Building the Kantorovich potential of three electrons on 10 sites of a triangular lattice

A finite lattice model has three electrons, at most one per site. Along two unit vectors at 60°, the sites are A (3,0), B (1,1), C (2,1), D (3,1), E (1,2), F (2,2), G (3,2), H (0,3), J (1,3), K (2,3):

     A
  B C D
   E F G
  H J K

The softened Coulomb pair energy 500/√(r² + 9) is rounded to w = 158, 144, 139, 125, 118 at squared distances r² = 1, 3, 4, 7, 9. The mean occupations are ρ = A 0.2, B 0.2, C 0.4, D 0.3, E 0.4, F 0.4, G 0.3, H 0.2, J 0.3, K 0.3. A plan is a mixture of configurations (lists of occupied sites) with these means, and V is the least mean repulsion of any plan. No quantum state with these occupations has less.

The pair energies are
    B   C   D   E   F   G   H   J   K
A 144 158 158 139 144 139 118 125 125
B     158 139 158 144 125 144 139 125
C         158 158 158 144 139 144 139
D             144 158 158 125 139 144
E                 158 139 158 158 144
F                     158 144 158 158
G                         125 144 158
H                             158 139
J                                 158

Given any potential u on the sites, call a configuration's repulsion minus its sum of u its net energy. If c is the lowest of the 120 net energies, averaging gives V ≥ c + Σ u_i ρ_i. Start from the Hartree potential Σ_{j≠i} w_ij ρ_j, rounded: u = A 393, B 400, C 393, D 401, E 393, F 402, G 392, H 393, J 401, K 392. The lowest are AGH, AHK, with c = 382 − 393 − 392 − 393 = −796, so V ≥ −796 + 1188.2 = 392.2.

If every lowest configuration has at most k electrons in a set S, but ρ(S) > k, raising u on S by δ gains δ(ρ(S) − k), until a fuller configuration ties. Each step scans many sets for an S with a large gain. It lists the configurations that are lowest, then one that ties with them soonest and its present net energy.
1. S = CE has ρ = 0.8 but gets none from AGH, AHK. AEK has 1 there, at 408 − 393 − 393 − 392 = −770, so δ = 26. Now u = (393, 400, 419, 401, 419, 402, 392, 393, 401, 392), c = −796, V ≥ 413.
2. S = DFGJK has ρ = 1.6 but gets 1 from AEK, AGH, AHK, CGH. BDJ has 2 there, at 417 − 400 − 401 − 401 = −785, so δ = 11. Now u = (393, 400, 419, 412, 419, 413, 403, 393, 412, 403), c = −807, V ≥ 419.6.
3. S = F has ρ = 0.4 but gets none from AEK, AGH, AHK, BDJ, BDK, BGJ, CGH. AFH has 1 there, at 406 − 393 − 413 − 393 = −793, so δ = 14. Now u = (393, 400, 419, 412, 419, 427, 403, 393, 412, 403), c = −807, V ≥ 425.2.
4. S = CDEFGJK has ρ = 2.4 but gets at most 2 from AEK, AFH, AGH, AHK, BDJ, BDK, BGJ, CGH. CDJ has 3 there, at 441 − 419 − 412 − 412 = −802, so δ = 5. Now u = (393, 400, 424, 417, 424, 432, 408, 393, 417, 408), c = −817, V ≥ 427.2.
5. S = F has ρ = 0.4 but gets none from AEK, BDJ, BDK, BGJ, CDJ, CGH, CGJ, DEJ, DEK. AFJ has 1 there, at 427 − 393 − 432 − 417 = −815, so δ = 2. Now u = (393, 400, 424, 417, 424, 434, 408, 393, 417, 408), c = −817, V ≥ 428.
6. S = BCEF has ρ = 1.4 but gets 1 from AEK, AFJ, BDJ, BDK, BGJ, CDJ, CGH, CGJ, DEJ, DEK, DFH. BFG has 2 there, at 427 − 400 − 434 − 408 = −815, so δ = 2. Now u = (393, 402, 426, 417, 426, 436, 408, 393, 417, 408), c = −819, V ≥ 428.8.

The lowest configurations can now be mixed into ρ, and such a plan attains the bound:
probability | configuration | repulsion | sum of u
0.2 | CGH | 144 + 139 + 125 = 408 | 1227
0.2 | DEF | 144 + 158 + 158 = 460 | 1279
0.1 | AEK | 139 + 125 + 144 = 408 | 1227
0.1 | AFJ | 144 + 125 + 158 = 427 | 1246
0.1 | BDJ | 139 + 139 + 139 = 417 | 1236
0.1 | BFK | 144 + 125 + 158 = 427 | 1246
0.1 | CEK | 158 + 139 + 144 = 441 | 1260
0.1 | CGJ | 144 + 144 + 144 = 432 | 1251
Hence V = 0.2·408 + 0.2·460 + 0.1·408 + 0.1·427 + 0.1·417 + 0.1·427 + 0.1·441 + 0.1·432 = 428.8, which is 165.29 below the mean field, Σ_{i<j} w_ij ρ_i ρ_j = 594.09. Relative to that 165.29, the gap was 22% initially, 9.6% after step 1, 2.2% after step 3 and 0.48% after step 5.